Order of two Bloch levels at Γ in an orthorhombic lattice with space group Pbca

A particle in the infinite continuum has H = −∇² + V, with

V = 1.5 C₁ + 0.6 C₂ − 0.6 C₃
C₁ = cos x cos y cos z
C₂ = sin 2y sin z
C₃ = sin x sin 2y cos z

The coordinates are the phases bᵢ·r of the cell's reciprocal basis, so ∇² = ∂x² + 0.75∂y² + 1.25∂z², with energies in units of ħ²b₁²/2m. Reciprocal vectors G = (h, j, l) have integer entries, and |G|² = h² + 0.75j² + 1.25l².

At Bloch vector k = (0, 0, 0), sector A is even under (x, y, z) → (x, −y + π, z + π), and odd under (−x + π, y + π, z) and (−x, −y, −z). Sector B is odd under (−x + π, y + π, z), (x + π, −y + π, −z) and (x, −y + π, z + π). Bound their lowest levels, E_A and E_B, and Δ = E_B − E_A.

Bounds are rounded outwards (lower ones down, upper ones up), and each term in a sum's upper bound is rounded up. Percentages, and bounds on Δ for this V, come from the printed numbers.

Term by term V ≥ −(1.5×1 + 0.6×1 + 0.6×1) = −2.7, and subdividing the cell proves V ≥ v = −1.52.

Sector A has symmetrized waves of kinetic energy 0.75, 2, 3, …, of which six are needed.

function | kinetic energy t | mean square
f₁ = sin y | 0.75 | 1/2
f₂ = cos y sin z | 2 | 1/4
f₃ = sin x cos y cos z | 3 | 1/8
f₄ = cos x sin 2y cos z | 5.25 | 1/8
f₅ = cos 3y sin z | 8 | 1/4
f₆ = sin x cos 3y cos z | 9 | 1/8

C₁f₁ = (1/2) f₄
C₂f₁ = (1/2) f₂ − (1/2) f₅
C₃f₁ = (1/2) f₃ − (1/2) f₆
Vf₁ = 0.3 f₂ − 0.3 f₃ + 0.75 f₄ − 0.3 f₅ + 0.3 f₆

So f₁ has energy θ = 0.75, and squared couplings (after normalization) w₂ = 0.3²/2 = 0.045, w₃ = 0.3²/4 = 0.0225, w₄ = 0.75²/4 = 0.140625, w₅ = 0.3²/2 = 0.045 and w₆ = 0.3²/4 = 0.0225. W = V − v is nonnegative with mean 1.52 in f₁, so Cauchy–Schwarz gives W ≥ |Wf₁⟩⟨Wf₁|/⟨f₁, Wf₁⟩ (Aronszajn). This rank-one term lifts the lowest level of −∇² + v from −0.77 to at least E, for any E between that and the next level, 0.48, at which Σ w/(t + v − E) ≤ 1.52²/(E + 0.77) − 1.52. At E = 0.37 the left side is 0.045/0.11 + 0.0225/1.11 + 0.140625/3.36 + 0.045/6.11 + 0.0225/7.11 ≤ 0.410 + 0.021 + 0.042 + 0.008 + 0.004 = 0.485 and the right is at least 0.506, so E_A ≥ 0.37. V averages 0 in f₂, so f₁ + u f₂ has energy (0.75 + 0.3 u + u²)/(1 + 0.5 u²), and u = −0.23 gives E_A ≤ 0.72.

Sector B starts at t = 0.75, 2, 2.25, …, of which seven are needed.

function | t | mean square
g₁ = cos y | 0.75 | 1/2
g₂ = sin y sin z | 2 | 1/4
g₃ = cos x cos z | 2.25 | 1/4
g₄ = sin x sin y cos z | 3 | 1/8
g₅ = cos x cos 2y cos z | 5.25 | 1/8
g₆ = sin 3y sin z | 8 | 1/4
g₇ = sin x sin 3y cos z | 9 | 1/8

C₁g₁ = (1/2) g₃ + (1/2) g₅
C₂g₁ = (1/2) g₂ + (1/2) g₆
C₃g₁ = (1/2) g₄ + (1/2) g₇
Vg₁ = 0.3 g₂ + 0.75 g₃ − 0.3 g₄ + 0.75 g₅ + 0.3 g₆ − 0.3 g₇

Here θ = 0.75, and w₂ = 0.3²/2 = 0.045, w₃ = 0.75²/2 = 0.28125, w₄ = 0.3²/4 = 0.0225, w₅ = 0.75²/4 = 0.140625, w₆ = 0.3²/2 = 0.045 and w₇ = 0.3²/4 = 0.0225. Now W has mean 1.52, and E = 0.22 lies between −0.77 and 0.48. The sum is 0.045/0.26 + 0.28125/0.51 + 0.0225/1.26 + 0.140625/3.51 + 0.045/6.26 + 0.0225/7.26 ≤ 0.174 + 0.552 + 0.018 + 0.041 + 0.008 + 0.004 = 0.797, against 1.52²/0.99 − 1.52 ≥ 0.813, so E_B ≥ 0.22. V averages 0 in g₃, so g₁ + u g₃ has energy (0.75 + 0.75 u + 1.125 u²)/(1 + 0.5 u²), and u = −0.45 gives E_B ≤ 0.59.

So far −0.5 ≤ Δ ≤ 0.22, which leaves the order open. Now let P project on a sector's n functions of least kinetic energy, listed above or not. Ritz's upper bound ignores the rest. Schur's lower bound keeps the couplings to them, but lowers V to −1.52 among them. Aronszajn's lowers W = V + 1.52 ≥ 0 to WP(PWP)⁻¹PW, and also bounds the second level, which Temple's inequality needs.

sector | n | Ritz (upper) | Schur | Aronszajn | Temple | (upper − best lower)/splitting | time
A | 1 | 0.75 | 0.34 | 0.37 | −4.78 | 234% | 4 ms
A | 3 | 0.706 | 0.648 | 0.650 | 0.533 | 34% | 4 ms
A | 7 | 0.676 | 0.660 | 0.661 | 0.611 | 9.2% | 5 ms
A | 17 | 0.66419 | 0.66399 | 0.66399 | 0.66248 | 0.12% | 5 ms
A | 38 | 0.664052 | 0.664013 | 0.664013 | 0.663564 | 0.024% | 8 ms
A | 84 | 0.66401652 | 0.66401648 | 0.66401648 | 0.66401581 | 2.5×10⁻⁵% | 16 ms
B | 1 | 0.75 | 0.10 | 0.22 | no bound | 326% | 4 ms
B | 3 | 0.554 | 0.475 | 0.480 | 0.294 | 45% | 4 ms
B | 7 | 0.515 | 0.497 | 0.498 | 0.446 | 10% | 4 ms
B | 16 | 0.5027 | 0.5010 | 0.5011 | 0.4933 | 0.98% | 5 ms
B | 36 | 0.501348 | 0.501305 | 0.501306 | 0.500874 | 0.026% | 7 ms
B | 81 | 0.50130879 | 0.50130870 | 0.50130870 | 0.50130722 | 5.5×10⁻⁵% | 15 ms

Hence −0.16270782 ≤ Δ ≤ −0.16270769, and B is lower. Among all the levels at this k (uncertified), E_A is band 3 and E_B is band 2.

First-order perturbation theory gives Δ = 0, missing the splitting. Second order gives 0.75 − 0.045/1.25 − 0.0225/2.25 − 0.140625/4.5 − 0.045/7.25 − 0.0225/8.25 ≈ 0.66382 for A, which is provably too low, by about 0.12% of |Δ|. For B it gives 0.75 − 0.045/1.25 − 0.28125/1.5 − 0.0225/2.25 − 0.140625/4.5 − 0.045/7.25 − 0.0225/8.25 ≈ 0.47632, which is provably too low, by about 15% of |Δ|.

With λV in place of V, the two unrounded second-order sums predict Δ ≈ −0.1875 λ².

λ | predicted | certified Δ
−1 | −0.188 | [−0.163, −0.162]
0.25 | −0.0117 | [−0.0116, −0.0115]
0.5 | −0.0469 | [−0.0451, −0.0450]
1 | −0.188 | [−0.163, −0.162]
2 | −0.750 | [−0.495, −0.494]
4 | −3.00 | [−1.14, −1.13]